CN¹²⁺ at a bond length of 2, lowest δ state: from a local energy fitted at a few configurations to a proof

An electron moves around two fixed nuclei on the z axis: A, of charge 7, at z = −1, and B, of charge 6, at z = 1. Its distances are a from A and b from B. E is the lowest level with angular momentum 2 about the z axis. In atomic units, without the constant Coulomb energy between A and B,
  H = −∇²/2 + V, with V = −7/a − 6/b.
A large variational calculation gives E ≈ −5.60407 (computed), and the continuum for this symmetry starts at 0. The task is to prove a lower bound without a basis set.

The configurations are |a − b| ≤ 2 ≤ a + b. Let c = (a² + b² − 4)/(2ab), the cosine of the angle between the directions to A and B. The lowest state is unique and has no nodes beyond those that its symmetry forces, so it is χ times a function of a and b, where χ = (x + iy)². As ∇²χ = 0, ∇²(χf) = χΔf, where Δf = ∇²f + 2∇χ·∇f/χ. Then
  |∇a|² = 1, |∇b|² = 1, ∇a·∇b = c, Δa = 6/a, Δb = 6/b.

The local energy of φ = χ exp(−S) is
  W = Hφ/φ = V + ΔS/2 − |∇S|²/2.
For any state ψ of this form, integration by parts gives ⟨ψ|H − W|ψ⟩ = ∫|∇ψ − ψ∇φ/φ|²/2 ≥ 0, so E ≥ inf W (Barta's inequality). Here S must be finite inside the region. It may have cusps, but no kink across a surface, which would add a delta function to W. It is easy to choose the coefficients that maximize the lowest W on a sample of configurations, but that proves nothing, since the optimum tends to push W down wherever it is not sampled. So minimize W numerically to find a counterexample, a simple configuration where W is lower, add it to the sample, and optimize again. The coefficients are rounded one at a time, optimizing the rest again. Rounding can lower W a little. The final bound is a round number just below inf W, and its gap to E comes from the printed numbers. Where W can diverge, the constraint is that its leading coefficient is not negative. Limits are for ε → 0⁺.

Take S = αa + βb + γ ln(12 − a + b) + δ ln(1 + a + b), for which
  ∂S/∂a = α + δ/(1 + a + b) − γ/(12 − a + b),
  ∂S/∂b = β + δ/(1 + a + b) + γ/(12 − a + b),
  ΔS = 6α/a + 6β/b + 6δ/(a(1 + a + b)) + 6δ/(b(1 + a + b)) − 2δ/(1 + a + b)² − 2δc/(1 + a + b)² − 6γ/(a(12 − a + b)) + 6γ/(b(12 − a + b)) − 2γ/(12 − a + b)² + 2γc/(12 − a + b)².
The last two terms of S were picked by scanning about 35 simple ones, with constants sized from the variational wave function. That scan already optimized S over all configurations, and proved E ≥ −5.636 with
  S = 7.263a − 3.945b + 64 ln(12 − a + b) − 0.73 ln(1 + a + b).
Here the coefficients are found again from a sample, and the known optimum's gap to E sets how finely to round, and when to stop.

Begin with a sample of typical configurations, drawn at random from the variational wave function and moved to the nearest points of a coarse grid:
  a = 3, b = 3 (in the midplane): W = −α²/2 − 7αβ/9 + αγ/54 − 16αδ/63 − β²/2 − βγ/54 − 16βδ/63 − γ²/648 − 16δ²/441 + α + β − γ/648 + 110δ/441 − 13/3
  a = 1, b = 2 (on the side of A): W = −α²/2 − αβ/4 + 3αγ/52 − 5αδ/16 − β²/2 − 3βγ/52 − 5βδ/16 − 3γ²/676 − 5δ²/64 + 3α + 3β/2 − 81γ/676 + 67δ/64 − 10
  a = 1.25, b = 2.75 (on the side of A): W ≈ −7.7818 + 2.4α + 1.0909β − 0.098366γ + 0.62836δ − (0.70711α + 0.52712β − 0.013333γ + 0.24684δ)² − (0.47133β + 0.034913γ + 0.094265δ)²
  a = 1.5, b = 2.5 (on the side of A): W = −α²/2 − 3αβ/5 + 2αγ/65 − 8αδ/25 − β²/2 − 2βγ/65 − 8βδ/25 − 2γ²/845 − 8δ²/125 + 2α + 6β/5 − 54γ/845 + 72δ/125 − 106/15
  a = 0.7, b = 1.7 (on the side of A): W ≈ −13.529 + 4.2857α + 1.7647β − 0.20138γ + 1.7156δ − (0.70711α − 0.1842β − 0.068562γ + 0.15379δ)² − (0.68269β + 0.052515γ + 0.20079δ)²

Round 1. The best coefficients for the sample are about δ = 0.51, γ = −159, β = 12.099 and α = −10.063, and the lowest W in it is then −5.087. That is above the computed E, so W must be lower somewhere else.
A counterexample is a = 2 + ε, b = ε (at B), where
  εW → 3β + 0.3γ + δ − 6.
With these coefficients that is −17, so W → −∞. Add it to the sample.

Round 2. The best coefficients for the sample are about δ = −0.67, γ = 62, β = −3.976 and α = 7.244, and the lowest W in it is then −5.581. That is above the computed E, so W must be lower somewhere else.
A counterexample is a = 1.98, b = 0.02 (between A and B, on the side of B), where
  W ≈ −303.535 + 1.51515α + 150β + 14.7695γ + 50.5051δ − (0.707107α − 0.707107β − 0.140858γ)².
With these coefficients that is −7.73. Add it to the sample.

Round 3. The best coefficients for the sample are about δ = −0.67, γ = 63, β = −4.06 and α = 7.329, and the lowest W in it is then −5.583. That is above the computed E, so W must be lower somewhere else.
A counterexample is a = 1.9, b = 0.1 (between A and B, on the side of B), where
  W ≈ −63.684 + 1.5789α + 30β + 2.7672γ + 10.526δ − (0.70711α − 0.70711β − 0.13865γ)².
With these coefficients that is −7.10. Add it to the sample.

Round 4. The best coefficients for the sample are about δ = −0.68, γ = 66, β = −4.29 and α = 7.567, and the lowest W in it is then −5.594. That is above the computed E, so W must be lower somewhere else.
A counterexample is a = 1.6, b = 0.4 (between A and B, on the side of B), where
  W ≈ −19.375 + 1.875α + 7.5β + 0.50369γ + 3.125δ − (0.70711α − 0.70711β − 0.13095γ)².
With these coefficients that is −6.310. Add it to the sample.

Round 5. The best coefficients for the sample are about δ = 0.19, γ = 57, β = −3.726 and α = 6.628, and the lowest W in it is then −5.614.
A counterexample is a = 2.1, b = 0.4 (on the side of B), where
  W ≈ −18.3333 + 1.42857α + 7.5β + 0.583231γ + 2.44169δ − (0.707107α + 0.239911β − 0.0453588γ + 0.270577δ)² − (0.665164β + 0.064579γ + 0.190047δ)².
With these coefficients that is −6.221. Add it to the sample.

Round 6. The best coefficients for the sample are about δ = −0.22, γ = 63, β = −4.086 and α = 7.172, and the lowest W in it is then −5.619.
A counterexample is a = 2, b = 1 (on the side of B), where
  W ≈ −9.5 + 1.5α + 3β + 0.13γ + 1.05δ − (0.707α + 0.177β − 0.0482γ + 0.221δ)² − (0.685β + 0.0622γ + 0.171δ)².
With these coefficients that is −5.805. Add it to the sample.

Round 7. The best coefficients for the sample are about δ = −0.74, γ = 62, β = −3.77 and α = 7.093, and the lowest W in it is then −5.634.
A counterexample is a = 0.45, b = 1.55 (between A and B, on the side of A), where
  W ≈ −19.4265 + 6.66667α + 1.93548β − 0.372813γ + 2.86738δ − (0.707107α − 0.707107β − 0.107955γ)².
With these coefficients that is −5.649. Add it to the sample.

Round 8. The best coefficients for the sample are about δ = −0.74, γ = 64, β = −3.943 and α = 7.266, and the lowest W in it is then −5.634.
A counterexample is a = 1.5, b = 0.5 (between A and B, on the side of B), where
  W ≈ −16.667 + 2α + 6β + 0.34711γ + 2.6667δ − (0.70711α − 0.70711β − 0.12856γ)².
With these coefficients that is −5.642. Add it to the sample.

Round 9. The best coefficients for the sample are about δ = −0.73, γ = 62, β = −3.773 and α = 7.0923, and the lowest W in it is then −5.634.
No configuration is much lower now. With S = 7.0923a − 3.773b + 62 ln(12 − a + b) − 0.73 ln(1 + a + b), the inequality W ≥ −5.637, with its denominators cleared, was verified rigorously for all configurations by Bernstein subdivision. That proves E ≥ −5.637, which leaves a gap of 0.033 to the computed E. This bound is worse than the −5.636 that the scan had already proved. Without rounding, the lowest W in the sample could reach −5.634 (computed). So no coefficients can give more than about that, and the rest of the gap needs more terms.